Inner projections for two electrons on a ring, with screened Coulomb repulsion

Two spin-polarized electrons on a ring have H = ½(p₁² + p₂²) + V, with V = 5/(r + r³) along the chord r, for unit radius. E is the lowest level with total angular momentum 0.

Bounds are rounded outwards (lower ones down, upper ones up). Gaps come from the printed numbers.

Write the state as f(r) times the free state with momenta −1 and 1. On f, H = 1 + K + V, and means ⟨…⟩ have the weight r²(4 − r²)^(1/2) on [0, 2]. Here Krᵏ = ¼k(k + 4) rᵏ − k(k + 1) rᵏ⁻², so Kr = −2/r + (5/4)r and Kr² = −6 + 3r². Its levels are 0, 3, 8, … ⟨Krᵏ⟩ = 0 and ⟨r⟩ = μ = (64/15)/π ≈ 1.358122 give ⟨r⁻¹⟩ = (5/8)μ, ⟨r²⟩ = 2, ⟨r³⟩ = (16/7)μ, ⟨r⁴⟩ = 5, ⟨r⁵⟩ = (128/21)μ, ⟨r⁶⟩ = 14 and ⟨r⁷⟩ = (4096/231)μ.

Schwarz's inequality gives V ≥ |g⟩⟨g|/⟨g²/V⟩ for any g. Choosing g = (K − ε)f makes this weaker repulsion solvable: it lifts as many of K's levels above ε as the quadratic form G = ⟨fg⟩ + ⟨g²/V⟩ has negative directions. Try f = 1 + (5/2)r, with Kf = −5/r + (25/8)r and 1/V = (r + r³)/5:
⟨f²⟩ = ⟨1 + 5r + (25/4)r²⟩ = 1 + 5μ + 25/2 = 27/2 + 5μ
⟨f Kf⟩ = ⟨−5/r − 25/2 + (25/8)r + (125/16)r²⟩ = −(25/8)μ − 25/2 + (25/8)μ + 125/8 = 25/8
⟨(r + r³)f²⟩ = ⟨r + 5r² + (29/4)r³ + 5r⁴ + (25/4)r⁵⟩ = μ + 10 + (116/7)μ + 25 + (800/21)μ = 35 + (167/3)μ
⟨(r + r³)f Kf⟩ = ⟨−5 − (25/2)r − (15/8)r² − (75/16)r³ + (25/8)r⁴ + (125/16)r⁵⟩ = 55/8 + (1025/42)μ
⟨(r + r³)(Kf)²⟩ = ⟨25/r − (25/4)r − (1375/64)r³ + (625/64)r⁵⟩ = (125/8)μ − (25/4)μ − (1375/28)μ + (1250/21)μ = (475/24)μ.
So G ≈ 8.5009 − 36.298ε + 22.120ε², negative from 0.283 to 1.358. Hence E − 1 ≥ 1.357.

At ε = 1.387, one level must be lifted:
f = 1 + 7.2r + 1.5r²
g = −14.4/r − 10.387 − 0.9864r + 2.4195r²
⟨fg⟩ ≈ ⟨−14.4/r − 114.067 − 97.3728r − 20.26308r² + 15.9408r³ + 3.62925r⁴⟩ ≈ −231.429
⟨g²/V⟩ ≈ ⟨41.472/r + 59.82912 + 68.73162r + 49.99109r² + 17.40168r³ − 10.79266r⁴ − 8.687146r⁵ − 0.9546379r⁶ + 1.170796r⁷⟩ ≈ 231.333.
G ≈ −0.096 < 0, so E − 1 ≥ 1.387. Bazley's projection on 1, 2, 4, 8 and 16 of K's eigenfunctions gives 1.120, 1.358, 1.3860, 1.38824 and 1.38863.

Building f from the first n of 1, r, r², …, with Rayleigh–Ritz in the same, encloses E − 1. Gaps are relative to V's shift of this level, about 1.39.
n | lower | upper | gap | time
2 | 1.377 | 1.395 | 1.3% | 30 ms
3 | 1.3874 | 1.3891 | 0.12% | 10 ms
4 | 1.388708 | 1.388750 | 0.0030% | 10 ms
6 | 1.3887446 | 1.3887461 | 0.00011% | 20 ms
8 | 1.3887459540 | 1.3887459557 | 1.2×10⁻⁷% | 30 ms
So 2.3887459540 ≤ E ≤ 2.3887459557.